A particle in a convex heptagon

The vertices are A(0, 0), B(9, 5), C(9, 6), D(8, 8), E(3, 9), F(2, 8) and G(0, 1). Bound the lowest eigenvalue λ of the continuum −∇² with hard walls.

Bounds are rounded outwards (lower ones down, upper ones up), and mean energies are rounded up. Gaps and errors come from the printed bounds.

Each side has a linear function d that vanishes on it, and a point's distance from it is d/|∇d|.

side | function | length | value at (5, 6) | length/distance
AB | d₁ = 9y − 5x | √106 | 29 | 106/29
BC | d₂ = 9 − x | 1 | 4 | 1/4
CD | d₃ = 24 − 2x − y | √5 | 8 | 5/8
DE | d₄ = 48 − x − 5y | √26 | 13 | 2
EF | d₅ = x + 6 − y | √2 | 5 | 2/5
FG | d₆ = 7x + 2 − 2y | √53 | 25 | 53/25
GA | d₇ = x | 1 | 5 | 1/5

The area is S = 44.5, the perimeter P = 28.325, and the last column adds up to Q = 9.2502. As 37d₁ + 53d₄ + 34d₆ = 2612, the inradius is R ≤ 2612/(37√106 + 53√26 + 34√53) ≤ 2.907. With j = 2.4048255… the first zero of J₀, the classical inequalities for convex regions give:

name | inequality | bound
Hersch | λ ≥ (π/2R)² | 0.2919
Makai | λ ≥ (πP/4S)² | 0.2499
Faber–Krahn | λ ≥ πj²/S | 0.4082
Pólya–Szegő | λ ≤ j²Q/2S | 0.6011
Pólya | λ ≤ (πP/2S)² | 0.9997

Next, |∇ψ|² = (1/10)(∂xψ − 3∂yψ)² + (1/10)(3∂xψ + ∂yψ)². The longest chords in these directions are (33/16)×(1, −3) (between E and (81/16, 45/16)) and (55/19)×(3, 1) (between B and (6/19, 40/19)). On a chord t×v, the squared derivative along v costs at least π²/t², so λ ≥ π²(128/5445 + 361/30250) ≥ 0.3497.

Barta's bound is the infimum of −∇²φ/φ for a positive φ. With φ = d₁ d₃^0.6 d₄^0.6 d₅^0.1 d₆^0.9 d₇^0.1 that ratio is

1.2/d₃² + 6.24/d₄² + 0.18/d₅² + 4.77/d₆² + 0.09/d₇² − 1.2/(d₁d₃) + 48/(d₁d₄) + 2.8/(d₁d₅) + 95.4/(d₁d₆) + 1/(d₁d₇) − 5.04/(d₃d₄) + 0.12/(d₃d₅) + 12.96/(d₃d₆) + 0.24/(d₃d₇) − 0.48/(d₄d₅) − 3.24/(d₄d₆) + 0.12/(d₄d₇) − 1.62/(d₅d₆) − 0.02/(d₅d₇) − 1.26/(d₆d₇).

Exact Bernstein coefficients on 19 triangles show it to be at least 0.334. At (4.5, 6.1), where d = (32.4, 4.5, 8.9, 13, 4.4, 21.3, 4.5), it is 0.3352. This bound is below Faber–Krahn's.

Crouzeix–Raviart elements prove λ₂ ≥ 1.00, so Temple's bound is mean − variance/(1.00 − mean). The trial states are d₁d₂d₃d₄d₅d₆d₇ times a polynomial. The mean energy and variance below belong to the polynomial that is best for Temple, and Rayleigh's upper bound has its own.

degree | terms | mean | variance | Temple | Rayleigh | gap/Rayleigh | time
0 | 1 | 0.7594 | 0.677 | no bound | 0.7594 | – | 6 ms
1 | 3 | 0.5671 | 0.1061 | 0.3220 | 0.5529 | 42% | 7 ms
2 | 6 | 0.53597 | 0.08152 | 0.3602 | 0.5237 | 31% | 8 ms
4 | 15 | 0.5322 | 0.05845 | 0.4072 | 0.5096 | 20% | 20 ms
6 | 28 | 0.5601 | 0.04977 | 0.4469 | 0.5062 | 12% | 30 ms
8 | 45 | 0.568186 | 0.04594 | 0.4617 | 0.50518 | 8.6% | 40 ms

Lehmann–Goerisch with 1046 quintic finite-element functions gives 0.5045483 ≤ λ ≤ 0.5045487. Measured from the latter, Temple's error at degree 8 is about 68 times Rayleigh's. At G, with 164.1°, ψ grows as r^1.10, but these polynomials as r².